Two qubits with ZZ coupling, and two modes with transverse and quadrature coupling

With Pauli matrices X, Y, Z and untruncated oscillators a and b, in units of a's quantum,
H = 0.25(Z₁ + Z₂) + 0.25Z₁Z₂ + a†a + b†b + 0.4(X₁ + X₂)(a + a†) + [0.5i(Y₁ − Y₂)b† + h.c.].
Bound the ground energy E from below, by sums of squares and by constraints on the ground state's moments.

Bounds are rounded outwards (lower ones down, upper ones up). Gaps and percentages come from the printed numbers, unless stated otherwise.

H is real and commutes with Z₁Z₂(−1)^(a†a + b†b) and the relabelling (2 → 1, 1 → 2, b → −b). A Ritz state with up to 12 quanta gives E ≤ −1.24556324, which is S ≈ 0.996 below the uncoupled level at −0.250. Dropping the squares A†A with A = 0.4(X₁ + X₂) + a and A†A with A = 0.5i(Y₁ − Y₂) + b leaves −0.82 + 0.25(Z₁ + Z₂) − 0.32X₁X₂ + 0.5Y₁Y₂ + 0.25Z₁Z₂, so E ≥ −1.5305, a gap of 0.29 S.

Any other squares A†A may be dropped too, if what remains acts on the qubits alone. Letting A combine a, a†, b, b† and qubit operators of the same symmetry gives −1.3580, closing 61% of that gap. Further terms in A, the best pair first, with the runners-up in brackets:
Z₁Z₂a and Z₁Z₂a†: −1.3264, 72% closed (in their place, the pair with Y₁Y₂a would reach about −1.3445 and that with X₁X₂a −1.3480).
(Z₁a − Z₂a) and (Z₁a† − Z₂a†): −1.2660, 93% closed (in their place, the pair with Z₁Z₂b would reach about −1.3188 and that with X₁X₂b −1.3225).
Y₁Y₂b and Y₁Y₂b†: −1.2585, 95% closed (in their place, the pair with X₁X₂b would reach about −1.2637 and that with (Z₁a + Z₂a) −1.2640).
(i(X₁Y₂a − Y₁X₂a)) and (i(X₁Y₂a† − Y₁X₂a†)): −1.2556, 96% closed (in their place, the pair with X₁X₂b would reach about −1.2561 and that with (Z₁a + Z₂a) −1.2571).
X₁X₂b and X₁X₂b†: −1.2494, 99% closed (in their place, the pair with Z₁Z₂b would reach about −1.2494 and that with (Z₁a + Z₂a) −1.2541).

Pruned and rounded, such a certificate is H = R + Σ Qᵢⱼvᵢ†vⱼ, with Q positive semidefinite and given by its lower triangle:
v = (X₁ + X₂, i(Y₁Z₂ + Z₁Y₂), a, a†, Z₁Z₂a, Z₁Z₂a†),
Q = [0.08; 0.049, 0.08; 0.139, 0.038, 0.394; 0.025, 0.028, −0.006, 0.026; 0.04, 0.139, 0.056, 0.006, 0.392; 0.028, 0.025, 0.006, 0.025, −0.006, 0.026].
v = (i(Y₁ − Y₂), b, b†, Z₁a − Z₂a, Z₁a† − Z₂a†),
Q = [0.259; 0.473, 0.973; −0.027, 0, 0.027; 0.047, 0.003, −0.045, 0.078; 0.025, 0.045, −0.003, 0.006, 0.003].
Expanding reproduces H's terms with oscillators, here up to adjoints and relabelling:
X₁a: 0.139 + 0.025 + 0.139 + 0.025 + 0.047 + 0.025 = 0.4
iY₁b: −0.473 − 0.027 = −0.5
a†a: 0.394 + 0.026 + 0.392 + 0.026 + 2·0.078 + 2·0.003 = 1
b†b: 0.973 + 0.027 = 1
iY₁Z₂a: −0.04 + 0.028 − 0.038 + 0.028 + 0.047 − 0.025 = 0
a²: −0.006 − 0.006 + 2·0.006 = 0
Z₁ab: 0.045 − 0.045 = 0
Z₁b†a: 0.003 − 0.003 = 0
Z₁Z₂a²: 0.006 + 0.006 − 2·0.006 = 0
Z₁Z₂a†a: 2·0.056 + 2·0.025 − 2·0.078 − 2·0.003 = 0
What remains is R = −0.923 + 0.25(Z₁ + Z₂) − 0.32X₁X₂ + 0.322Y₁Y₂ + 0.402Z₁Z₂, whose lowest eigenvalue gives E ≥ −1.335. This short version closes 69% of the first gap.

Allowing every A that is linear in the oscillators is the same as minimizing ⟨H⟩ over moments of degree 2 with all ⟨A†A⟩ ≥ 0, and gives −1.2467. An eigenstate also has ⟨[H, O]⟩ = 0, which that optimum violates. Of the most violated cases, these four gain most, with shares from unrounded bounds:
[H, X₁a] = −0.4 − 0.4X₁X₂ − X₁a + 0.5iY₁a + 0.5iY₁Z₂a − Z₁ab + Z₁b†a has the mean 0.0054. Imposed alone, it closes 2.1% of what is left.
[H, X₁Z₂a] = −0.4Z₂ − 0.4iX₁Y₂ + 0.5iY₁a − X₁Z₂a + 0.5iY₁Z₂a − 0.8i(X₁Y₂a² + X₁Y₂a†a) − X₁X₂ab + X₁X₂b†a − Z₁Z₂ab + Z₁Z₂b†a has the mean −0.0030. Imposed alone, it closes under 1% of what is left.
[H, iY₁b] = 0.5 − 0.5Y₁Y₂ + 0.5X₁b − iY₁b + 0.5X₁Z₂b − 0.8(Z₁ab + Z₁a†b) has the mean −0.0018. Imposed alone, it closes under 1% of what is left.
[H, iY₁a] = −0.4Z₁ − 0.4iY₁X₂ + 0.5X₁a − iY₁a + 0.5X₁Z₂a − 0.8(Z₁a² + Z₁a†a) has the mean 0.0031. Imposed alone, it closes under 1% of what is left.
A ground state has ⟨O†[H, O]⟩ ≥ 0 as well, since O cannot lower its energy. The cases that limit the fourth moments are
O = a²: ⟨0.8(X₁a†²a + X₂a†²a) + 2a†²a²⟩ ≤ 0.
O = ab: ⟨0.5i(Y₁a†b†a − Y₂a†b†a) + 0.4(X₁a†b†b + X₂a†b†b) + 2a†b†ab⟩ ≤ 0.
O = b²: ⟨i(Y₁b†²b − Y₂b†²b) + 2b†²b²⟩ ≤ 0.

In the table O runs over the products whose commutator fits the degree, and ⟨Oᵢ†[H, Oⱼ]⟩ is a positive matrix.
constraints | moments | lower bound | gap/S | time
degree 2: squares | 38 | −1.2467 | 0.0011 | 20 ms
and [H, O] | 38 | −1.24648 | 9.2e-4 | 20 ms
and O†[H, O] | 38 | −1.24648 | 9.2e-4 | 30 ms
degree 4: squares alone | 157 | −1.2467 | 0.0011 | 80 ms
and O†[H, O] for O = a², ab, b² | 157 | −1.245634 | 7.1e-5 | 80 ms
and [H, O] | 157 | −1.245609 | 4.6e-5 | 90 ms
and O†[H, O] | 157 | −1.24556327 | 3.0e-8 | 0.3 s
Squares of degree 4 alone gain nothing, as their quartic terms cannot cancel. The solver's residuals are bounded with the ground state's ‖aᵏψ‖ ≤ 0.8ᵏ and ‖bᵏψ‖ ≤ 1, which follow from taking those powers for O. Maximizing ⟨H⟩ under the last row's constraints gives E ≤ −1.226 with no trial state.

With ⟨H⟩ held below the Ritz bound, the sixth row encloses these moments of the equal mixture of ground states:
moment | first row's optimum (uncertified) | proved
⟨Z₁⟩ | −0.282 | [−0.2836, −0.2832]
⟨Z₁Z₂⟩ | 0.101 | [0.1030, 0.1037]
⟨X₁a⟩ | −0.311 | [−0.3108, −0.3099]
⟨iY₁b⟩ | 0.754 | [0.7500, 0.7511]
⟨a²⟩ | 0.249 | [0.2479, 0.2486]
⟨a†a⟩ | 0.173 | [0.1729, 0.1739]
⟨b†b⟩ | 0.700 | [0.693, 0.696]